An electron around a charged core in a spherical shell with a Robin wall: local-energy bounds

In effective atomic units, H = −½∇² − 1/r acts in the 3D continuum region 1 < r < 4, with ψ = 0 at r = 1 and ∂ψ/∂r = −½ψ at r = 4. Bound E, the lowest level with ℓ = 0, from both sides. Levels are counted within that sector.

Bounds, including intermediate ones, are rounded outwards (lower ones down, upper ones up). Gaps and shortfalls come from the printed numbers.

Since −1/r ≥ −1, and the lowest level without it is at least 0.209, E ≥ −0.7910.

Put r = 1 + 3x and write the radial function as f(x)/r. On 0 < x < 1,
  Hf = [−(1 + 3x)f″ − 18f]/(18 + 54x).
The boundary conditions are f(0) = 0 and f′(1) = −(3/4)f(1). If f > 0 inside, E lies between the extremes of the local energy e = Hf/f (Barta). For e to stay finite, f needs f″(0) = 0.

For f = a₀ + a₁x + a₂x² + a₃x³ that means a₀ = 0, a₂ = 0 and 3a₀ + 7a₁ + 11a₂ + 15a₃ = 0, so f = 15x − 7x³ = x(15 − 7x²). Then e = (−38 + 21x + 21x²)/(45 + 135x − 21x² − 63x³), which is least at x = 0 and greatest at x = 1, so −38/45 ≤ E ≤ 1/24.

Degree 5 allows:
  f = x(12 − 26x² + 27x³ − 9x⁴) = 12x − 26x³ + 27x⁴ − 9x⁵,
  f′ = 12 − 78x² + 108x³ − 45x⁴,
  f″ = −156x + 324x² − 180x³,
  (18 + 54x)·Hf = −60x + 144x² − 324x³ + 54x⁴ + 162x⁵,
  e = (−10 + 24x − 54x² + 9x³ + 27x⁴)/(36 + 108x − 78x² − 153x³ + 216x⁴ − 81x⁵).
Expand both polynomials in x^j(1 − x)^(5 − j):
j | numerator | denominator | ratio
0 | −10 | 36 | −0.278
1 | −26 | 288 | −0.090
2 | −58 | 714 | −0.081
3 | −109 | 621 | −0.176
4 | −71 | 288 | −0.247
5 | −4 | 48 | −0.083
The denominators are positive, so f has no other zero and e is a weighted mean of the ratios. Rows 0 and 2 prove −0.278 ≤ E ≤ −0.081.

Degree 7 does better:
  f = x(12 − 30x² + 46x³ − 39x⁴ + 19x⁵ − 4x⁶) = 12x − 30x³ + 46x⁴ − 39x⁵ + 19x⁶ − 4x⁷,
  f′ = 12 − 90x² + 184x³ − 195x⁴ + 114x⁵ − 28x⁶,
  f″ = −180x + 552x² − 780x³ + 570x⁴ − 168x⁵,
  (18 + 54x)·Hf = −36x − 12x² − 336x³ + 942x⁴ − 840x⁵ + 162x⁶ + 72x⁷,
  e = (−6 − 2x − 56x² + 157x³ − 140x⁴ + 27x⁵ + 12x⁶)/(36 + 108x − 90x² − 132x³ + 297x⁴ − 294x⁵ + 159x⁶ − 36x⁷).
Expand both polynomials in x^j(1 − x)^(7 − j):
j | numerator | denominator | ratio
0 | −6 | 36 | −0.1667
1 | −44 | 360 | −0.1222
2 | −194 | 1314 | −0.1476
3 | −363 | 2298 | −0.1580
4 | −322 | 2289 | −0.1407
5 | −167 | 1281 | −0.1304
6 | −60 | 384 | −0.1563
7 | −8 | 48 | −0.1667
Rows 0 and 1 prove −0.1667 ≤ E ≤ −0.1222. Subdivision sharpens that to −0.1667 ≤ E ≤ −0.1422, with e least at x = 0.

The next level in the sector is Δ ≈ 1.03 higher. Polynomials fitted to flatten e about a numerical solution's energy, checked exactly, give:
degree | lower | upper | gap/Δ | seconds
5 | −0.22 | −0.09 | 0.13 | 0.007
7 | −0.1531 | −0.1437 | 0.0091 | 0.009
9 | −0.14862 | −0.14775 | 8.4e-4 | 0.01
11 | −0.148218 | −0.148130 | 8.5e-5 | 0.02
14 | −0.1481747 | −0.1481716 | 3.0e-6 | 0.02
17 | −0.14817321 | −0.14817310 | 1.1e-7 | 0.04

At E ≈ −0.1482 the eigenfunction's series begins x − 2.56x³ + 4.5x⁴ − 6.14x⁵, and f/12 begins x − 2.5x³ + 3.83x⁴ − 3.25x⁵. The printed f of degree 7 has ⟨r⟩ ≈ 2.902, against 2.908 for the eigenfunction (both uncertified). Its bounds are 0.024 Δ apart, while its mean energy is only 1.9e-5 Δ above E (from unrounded values). The comparison bound falls short of the best upper bound by 0.62 Δ (potential's minimum).

The sector's lowest level of H + g/r is concave in g, with slope ⟨1/r⟩. Local-energy bounds put it above −0.11171 at g = 0.1, above −0.18483 at g = −0.1 and below −0.14817 at g = 0. The two chords give 0.3646 ≤ ⟨1/r⟩ ≤ 0.3666.